A one-dimensional cluster ABC with contact forces

The real line holds one particle A of mass 1, one particle B of mass 9 and one particle C of mass 1. H = Σpᵢ²/2mᵢ + Σgᵢⱼδ(xᵢ − xⱼ) over three pairs (ħ = 1), where g(AB) = −2, g(AC) = −3 and g(BC) = −1. Is ABC stable, and where is the bottom E of its spectrum?

Decimal bounds, including those on the margin of stability, are rounded outwards (lower ones down, upper ones up). Percentages come from the printed bounds.

A pair of reduced mass μ has the cusp exp(−κ|x|), with κ = −μg: κ(AB) = 2 × 9/10 = 9/5, κ(AC) = 3 × 1/2 = 3/2 and κ(BC) = 1 × 9/10 = 9/10. So AB is bound at −½ × 9/5 × 2 = −9/5, AC is bound at −½ × 3/2 × 3 = −9/4 and BC is bound at −½ × 9/10 × 1 = −9/20.

Hall–Post: the internal kinetic energy is the sum of the pairs' relative ones with weights (mᵢ + mⱼ)/11, and each weight divides that pair's energy. That gives E ≥ −(9/5)/(10/11) − (9/4)/(2/11) − (9/20)/(10/11) = −297/20 = −14.8500.

Barta: E is at least the least Hψ/ψ of any positive ψ. The product ψ of the three cusps cancels every δ, and decays in each gap at the rate a = Σκ of the pairs spanning it. With vᵢ = −∂ᵢ ln ψ/mᵢ, the three orderings up to reflection have
ordering | a | v | Hψ/ψ = −Σ½mv² | probability
ABC | 33/10, 12/5 | −33/10, 1/10, 12/5 | −1089/200 − 9/200 − 72/25 = −837/100 | 9/28
ACB | 33/10, 27/10 | −33/10, 3/5, 3/10 | −1089/200 − 9/50 − 81/200 = −603/100 | 2/7
BAC | 27/10, 12/5 | −3/10, 3/10, 12/5 | −81/200 − 9/200 − 72/25 = −333/100 | 11/28
The least value, in ABC, proves E ≥ −837/100 = −8.3700. The probabilities go as 1/Πa, and averaging gives E ≤ −801/140 ≤ −5.7214.

The v need not be a gradient. Squaring ∂ᵢ + mᵢvᵢ proves E ≥ −max Σ½mv² whenever the separation speeds of two neighbours, before and after their exchange, add up to at least −2g: 4 for AB, 6 for AC and 2 for BC. The optimum rounds to this, with v reversed and negated in mirror images.
ordering | v | Σ½mv²
ABC | −2.77, 0.08, 2.05 | 5.9665
ACB | −3.29, 0.3, 0.33 | 5.9471
BAC | −0.43, 0.72, 3.13 | 5.9897
In ABC, for instance, AB has 2.85 + 1.15 = 4 with BAC and BC has 1.97 + 0.03 = 2 with ACB. Hence E ≥ −5.9897.

For an upper bound, let the rate in a gap depend freely on the two groups that it separates: a = 3.1 for A–BC, 3.1 for B–AC and 2.5 for C–AB.
ordering | probability | v | Σ½mv² | contacts Σga
ABC | 0.3563 | −3.1, 1/15, 2.5 | 7.950 | −6.2 − 2.5 = −8.7
ACB | 0.2874 | −3.1, 0, 31/90 | 5.339 | −9.3 − 3.1 = −12.4
BAC | 0.3563 | −31/90, 0.6, 2.5 | 3.839 | −6.2 − 7.5 = −13.7
The unrounded entries give E ≤ −5.8100, and sums of 3, 8 and 24 such functions give −5.8322, −5.8675 and −5.8761 (0.68 s).

Against E ≤ −5.8761, relative gaps are 153% for Hall–Post, 42% for Barta and 1.6% for the unrounded v, whose bound is −5.9680 (10 ms). Uncertified, the optimum's multipliers (and the trial state) give probability 0.416 (0.383) to ABC, 0.300 (0.335) to BAC and 0.284 (0.282) to ACB, while ⟨δ⟩ is 2.31 (2.24) for AB, 1.87 (1.83) for AC and 1.70 (1.77) for BC.

Thresholds are −9/4 for B + AC, −9/5 for C + AB and −9/20 for A + BC. So ABC is stable, by at least 3.6261 and at most 3.7180, against B + AC.